Two-electron density-matrix bounds for singlet SeS at 3 Å, (12e, 8o)

The bond is stretched from 2.04 to 3 Å. H is the Coulomb Hamiltonian of 12 electrons in the 8 natural orbitals of a ¹A₁ CASSCF/def2-SVP solution, with 19 inner orbitals (10 a₁, 1 a₂, 4 b₁, 4 b₂) kept full. This finite model is defined by its integrals in double precision, and its lower bounds say nothing about the continuum.

Orbitals (C2v labels; main atomic weights):
1 (a₁): mainly s (σ); S 3s 52%, Se 4s 48%
2 (a₁): mainly s (σ); Se 4s 51%, S 3s 48%
3 (a₁): σ; S 3p 51%, Se 4p 49%
4 (b₁), 5 (b₂): π; S 3p 50%, Se 4p 50%
6 (b₁), 7 (b₂): π*; Se 4p 50%, S 3p 50%
8 (a₁): σ*; Se 4p 51%, S 3p 48%

The determinant Φ with occupations |22222200⟩ lies at −2796.7182 hartree. E is H's lowest singlet eigenvalue, in millihartree (mEh) from there, and −E will be called the correlation energy. How closely does each positivity condition bound E, and what does it forbid?

Energy bounds are rounded outwards (lower ones down, upper ones up). The gaps and percentages that follow come from the printed numbers, and are rounded down where marked ≥.

⟨H⟩ is linear in the one- and two-electron density matrices (the moments), so its minimum under conditions that every state obeys is a lower bound, here certified in interval arithmetic. The minimizing moments are called the optimum. With annihilators a, occupations n = a†a and their total N, ⟨B†B⟩ ≥ 0 for any linear combination B of monomials aa (D), a†a† (Q) or a†a (G). For aaa (T1) or a†aa (T2), the three-electron terms cancel in ⟨B†B + BB†⟩ ≥ 0. The moments are spin-invariant, and obey the sum rules ⟨X(N − 12)⟩ = ⟨XS_z⟩ = 0 for X = 1 or a†a. So the 12 electrons form 21 singlet and 45 triplet pairs, and the 4 holes 3 and 3. The 352 distinct moments fill blocks of these sizes.
operators | A₁ | A₂ | B₁ | B₂
D, Q, spin 0 | 16 | 4 | 8 | 8
D, Q, spin 1 | 8 | 4 | 8 | 8
G, spin 0 | 24 | 8 | 16 | 16
G, spin 1 | 24 | 8 | 16 | 16
T1, spin 1/2 | 52 | 32 | 42 | 42
T1, spin 3/2 | 12 | 16 | 14 | 14
T2, spin 1/2 | 160 | 96 | 128 | 128
T2, spin 3/2 | 64 | 48 | 56 | 56

Full CI (104 ¹A₁ functions) gives a state Ψ with the leading weights |22222200⟩ 0.260, |22222020⟩ 0.260, |22220220⟩ 0.125, |22202220⟩ 0.125, |22121211⟩ 0.049, |22112121⟩ 0.049 and occupations 1.999, 1.998, 1.642, 1.641, 1.641, 1.359, 1.359, 0.361. With such a weight, Φ may lie well above the Hartree–Fock determinant, which would make relative gaps look smaller. Another singlet has practically the same energy, so an optimum may resemble a mixture of states more than Ψ. Ψ proves E ≤ −187.85 and is numerically exact, so a lower bound's gap to that is its own slack. Among cheaper upper bounds, CISD (31 functions) gives −158 and CISDT (67 functions) gives −158.

In the ladder, Pauli caps each spin orbital at one electron. An eigenvalue is the least value of a condition's mean square over B with coefficients of norm 1, and the last column has those below −10⁻⁵ of the next two conditions, at each optimum.
conditions | E ≥ | gap | gap over −E | seconds | eigenvalues
D | −12127 | 11939.15 | 6356% | 0.03 | Q −4.9, G −30
D+Pauli | −8011 | 7823.15 | 4165% | 0.04 | Q −1.0, G −9.6
DQ | −573 | 385.15 | 205% | 0.05 | G −0.68, T1 −0.29
DG | −327.2 | 139.35 | 74% | 0.07 | Q −0.30, T1 −0.12
DQG | −196.24 | 8.39 | 4.5% | 0.09 | T1 −0.041, T2 −0.072
DQG+T1 | −195.28 | 7.43 | 4.0% | 0.2 | T2 −0.045
DQG+T2 | −189.98 | 2.13 | 1.1% | 1.1 | –
DQG+T1+T2 | −189.98 | 2.13 | 1.1% | 1.3 | –

D alone lets orbital 2 [mainly s (σ)] hold 5.86 electrons, and Pauli closes 34% of the D gap.

The D+Pauli optimum violates Q, for example on orbitals 1 [mainly s (σ)] and 3 [σ]. For B = a†₁↑a†₃↑, B†B = (1−n₁↑)(1−n₃↑) = 1 − n₁↑ − n₃↑ + n₁↑n₃↑ has the rounded mean 0.000 in Ψ, but −0.876 in that optimum. In all, Q closes 95% of the D+Pauli gap. Imposing this inequality alone gives E ≥ −7989, or 0.3% of the gain from Q. All of Q on these 2 orbitals gives E ≥ −7973, or 0.5% of that gain.

The DQ optimum violates G, for example on orbitals 6 [π*] and 8 [σ*]. Take B₁ = a†₈↓a₆↓ and B₂ = a†₆↑a₈↑.
rounded mean of | Ψ | DQ
B₁†B₁ = n₆↓(1−n₈↓) = n₆↓ − n₆↓n₈↓ | 0.558 | 0.295
B₂†B₂ = (1−n₆↑)n₈↑ = n₈↑ − n₆↑n₈↑ | 0.059 | 0.025
B₁†B₂ = a†₆↓a₈↓a†₆↑a₈↑ = a†₆↑a†₆↓a₈↓a₈↑ | −0.002 | −0.461
In the last column the cross term's size exceeds the Cauchy–Schwarz limit √(0.295×0.025) = 0.086. For B = B₁ + B₂, ⟨B†B⟩ = 0.295 + 0.025 − 2×0.461 = −0.602, against 0.613 in Ψ. In all, G closes 98% of the DQ gap. Imposing this 2×2 block alone gains next to nothing. All of G on these 2 orbitals gains next to nothing.

The DG optimum violates Q, for example on orbitals 5 [π] and 7 [π*]. Take B₁ = a†₇↑a†₇↓ and B₂ = a†₅↑a†₅↓.
rounded mean of | Ψ | DG
B₁†B₁ = (1−n₇↑)(1−n₇↓) = 1 − n₇↑ − n₇↓ + n₇↑n₇↓ | 0.296 | 0.272
B₂†B₂ = (1−n₅↑)(1−n₅↓) = 1 − n₅↑ − n₅↓ + n₅↑n₅↓ | 0.155 | 0.185
B₁†B₂ = a₇↓a₇↑a†₅↑a†₅↓ = a†₅↑a†₅↓a₇↓a₇↑ | −0.213 | −0.358
In the last column the cross term's size exceeds the Cauchy–Schwarz limit √(0.272×0.185) = 0.224. For B = B₁ + B₂, ⟨B†B⟩ = 0.272 + 0.185 − 2×0.358 = −0.259, against 0.025 in Ψ. In all, Q closes 94% of the DG gap. Imposing this 2×2 block alone gives E ≥ −326.2, or 0.8% of the gain from Q. All of Q on these 2 orbitals gives E ≥ −314.1, or 10% of that gain.

The DQG optimum violates T1, for example on orbitals 3 [σ], 5 [π] and 8 [σ*]. Take B₁ = a₈↑a₅↓a₃↑ and B₂ = a₈↓a₅↑a₃↑ (braces are anticommutators).
rounded mean of | Ψ | DQG
{B₁†, B₁} = n₃↑n₅↓n₈↑ + (1−n₃↑)(1−n₅↓)(1−n₈↑) = 1 − n₃↑ − n₅↓ − n₈↑ + n₃↑n₅↓ + n₃↑n₈↑ + n₅↓n₈↑ | 0.047 | 0.010
{B₂†, B₂} = n₃↑n₅↑n₈↓ + (1−n₃↑)(1−n₅↑)(1−n₈↓) | 0.013 | −0.004
{B₁†, B₂} = [n₃↑ + (1−n₃↑)]a†₅↓a†₈↑a₈↓a₅↑ = a†₅↓a†₈↑a₈↓a₅↑ | −0.009 | 0.027
The last column's −0.004 for B₂ is already impossible, and the cross term makes it worse. For B = B₁ − B₂, ⟨B†B + BB†⟩ = 0.010 − 0.004 − 2×0.027 = −0.048, against 0.078 in Ψ. In all, T1 closes 11% of the DQG gap. Imposing this 2×2 block alone gives E ≥ −196.16, or 8.3% of the gain from T1. All of T1 on these 3 orbitals gives E ≥ −196.15, or 9.4% of that gain.

The DQG optimum violates T2, for example on orbitals 3 [σ], 5 [π] and 8 [σ*]. Take B₁ = a†₅↑a₈↑a₃↑ and B₂ = a†₅↓a₈↓a₃↑.
rounded mean of | Ψ | DQG
{B₁†, B₁} = n₃↑(1−n₅↑)n₈↑ + (1−n₃↑)n₅↑(1−n₈↑) = n₅↑ − n₃↑n₅↑ + n₃↑n₈↑ − n₅↑n₈↑ | 0.046 | 0.010
{B₂†, B₂} = n₃↑(1−n₅↓)n₈↓ + (1−n₃↑)n₅↓(1−n₈↓) | 0.012 | −0.003
{B₁†, B₂} = −[n₃↑ + (1−n₃↑)]a†₅↓a†₈↑a₈↓a₅↑ = −a†₅↓a†₈↑a₈↓a₅↑ | 0.009 | −0.027
The last column's −0.003 for B₂ is already impossible, and the cross term makes it worse. For B = B₁ + B₂, ⟨B†B + BB†⟩ = 0.010 − 0.003 − 2×0.027 = −0.047, against 0.076 in Ψ. In all, T2 closes 75% of the DQG gap. Imposing this 2×2 block alone gives E ≥ −196.11, or 2.1% of the gain from T2. All of T2 on these 3 orbitals gives E ≥ −196.10, or 2.2% of that gain.

The DQG+T1 optimum violates T2, for example on orbitals 6, 7 [π*] and 8 [σ*]. Take B₁ = a†₆↓a₇↑a₆↑ and B₂ = a†₈↓a₈↑a₇↑.
rounded mean of | Ψ | DQG+T1
{B₁†, B₁} = n₆↑(1−n₆↓)n₇↑ + (1−n₆↑)n₆↓(1−n₇↑) = n₆↓ − n₆↑n₆↓ + n₆↑n₇↑ − n₆↓n₇↑ | 0.024 | 0.076
{B₂†, B₂} = n₇↑n₈↑(1−n₈↓) + (1−n₇↑)(1−n₈↑)n₈↓ | 0.027 | −0.002
{B₁†, B₂} = −[n₇↑ + (1−n₇↑)]a†₆↑a†₈↓a₈↑a₆↓ = −a†₆↑a†₈↓a₈↑a₆↓ | 0.022 | 0.035
The last column's −0.002 for B₂ is already impossible, and the cross term makes it worse. For B = B₁ − 2B₂, ⟨B†B + BB†⟩ = 0.076 − 4×0.002 − 4×0.035 = −0.072, against 0.044 in Ψ. In all, T2 closes 71% of the DQG+T1 gap. Imposing this 2×2 block alone gives E ≥ −194.92, or 6.8% of the gain from T2. All of T2 on these 3 orbitals gives E ≥ −194.77, or 9.6% of that gain.

The optima's moments, here and above, are uncertified. In this selection, n with no arrow counts both spins, and S is an orbital's spin.
rounded mean of | Ψ | DQG+T1+T2 | DQG+T1 | DQG | DQ
n₁ | 1.999 | 1.999 | 1.999 | 1.999 | 1.998
n₂ | 1.998 | 1.998 | 1.998 | 1.999 | 1.994
n₃ | 1.642 | 1.646 | 1.691 | 1.683 | 1.226
n₄ | 1.641 | 1.677 | 1.672 | 1.670 | 1.563
n₅ | 1.641 | 1.677 | 1.672 | 1.670 | 1.559
n₆ | 1.359 | 1.308 | 1.287 | 1.306 | 1.400
n₇ | 1.359 | 1.308 | 1.287 | 1.306 | 1.397
n₈ | 0.361 | 0.386 | 0.394 | 0.368 | 0.861
a†₈↑a†₈↓a₃↓a₃↑ | −0.314 | −0.299 | −0.311 | −0.323 | −0.518
a†₇↑a†₇↓a₆↓a₆↑ | −0.296 | −0.142 | −0.137 | −0.109 | 0.333
a†₆↑a†₆↓a₄↓a₄↑ | −0.213 | −0.110 | −0.090 | −0.080 | −0.287
S₆·S₈ | −0.033 | −0.040 | −0.052 | −0.060 | 0.206
S₃·S₄ | −0.033 | −0.039 | −0.034 | −0.031 | 0.140

So −189.98 ≤ E ≤ −187.85. CISD provably holds at least 158/196.24 ≥ 80.5% of the correlation energy by DQG, and 158/189.98 ≥ 83.1% by DQG+T1+T2.